Casimir inequalities for the spin-2 Heisenberg period-three chain

Each cell n ∈ ℤ has spins aₙ, bₙ and cₙ of length 2 (ħ = 1), and

H = Σₙ [2 aₙ·bₙ + 3 bₙ·cₙ + cₙ·aₙ₊₁].

Bound the ground-state energy per cell, e, in exact rationals by adding angular momenta.

Bounds and percentage ranges are rounded outwards (lower ends down, upper ends up), but a fraction's decimal after ≈ is rounded to the nearest. The gap and percentages come from the printed bounds.

Averaged over n, let x = ⟨aₙ·bₙ⟩, y = ⟨bₙ·cₙ⟩ and z = ⟨cₙ·aₙ₊₁⟩, so that e = 2x + 3y + z. A block here is two groups of spins, with one coupling inside each and one between them. The pairs in a group of total length A add up to [A(A + 1) − Σs(s + 1)]/2, and groups of lengths A ≥ B have a scalar product in [−B(A + 1), AB]. A block's lowest level is a linear inequality on the means, and a linear program combines these.

Single bonds give x ≥ −6, y ≥ −6 and z ≥ −6, so e ≥ −12 − 18 − 6 = −36.

Blocks of three spins:
- b₁·(a₁ + c₁) ≥ −2×(4 + 1), so x + y ≥ −10 (the last optimum had −12).
- c₁·(b₁ + a₂) ≥ −2×(4 + 1), so y + z ≥ −10 (was −12).
Then e = 2(x + y) + (y + z) ≥ −20 − 10 = −30. An optimal point is x = −4, y = −6, z = −4. Such blocks of four, five or six gain nothing in x, y and z alone.

All two-group blocks of up to six among seven consecutive spins (ordered a₁, b₁, c₁, a₂, …), with 18 unknowns, stay at −30.

From above, take products of blocks in which two groups at full length are coupled to their least total spin. The projection theorem gives the moments, and a bond between blocks has their product. Periods of 1, 2 and 3 cells were searched.
- Single spins, repeated every two cells: point a₁, c₁, b₂ up and b₁, a₂, c₂ down. Then x = −4, y = −4 and z = −4, so e ≤ −24.
- Pairs: nothing lower was found.
- Up to five spins, repeated every two cells: couple a₁ + c₁ (spin 4) with b₁ to total spin 2, pointing up, so that, for example, ⟨a₁·b₁⟩ = −5, ⟨aᶻ₁⟩ = 5/3 and ⟨bᶻ₁⟩ = −4/3; likewise a₂ + c₂ with b₂, pointing down. Then x = −5, y = −5 and z = −25/9, so e ≤ −250/9 ≈ −27.7778.

Numerically, weighted clusters of 6 spins certify e ≥ −29.468 (0.3 s for the best cluster tried), and a matrix-product state of bond dimension 32 certifies e ≤ −28.982 (3 s). The gap between the rational bounds −30 and −250/9 is 2.22, about 7.7% of |e| ≈ 28.982. By the numerical bounds, the rational lower bound's own error is 23 to 46% of that gap.

The matrix-product state has x = −4.703, y = −5.110 and z = −4.245 (uncertified). Its excess over −30, which includes its own error, is the sum of each inequality's slack times its multiplier:

inequality | slack | multiplier | product
x + y ≥ −10 | 0.187 | 2 | 0.374
y + z ≥ −10 | 0.645 | 1 | 0.645

These products, from the rounded means, add up to 1.019.

With coupling J on the z bonds, e = 2x + 3y + Jz. Other blocks then matter too:
- a₂·(c₁ + b₂) ≥ −2×(4 + 1), so x + z ≥ −10.

J | optimal x, y, z | e ≥
0 to 1 | −4, −6, −4 | −26 − 4J
1 to 5 | −5, −5, −5 | −25 − 5J
5 to 12 | −4, −4, −6 | −20 − 6J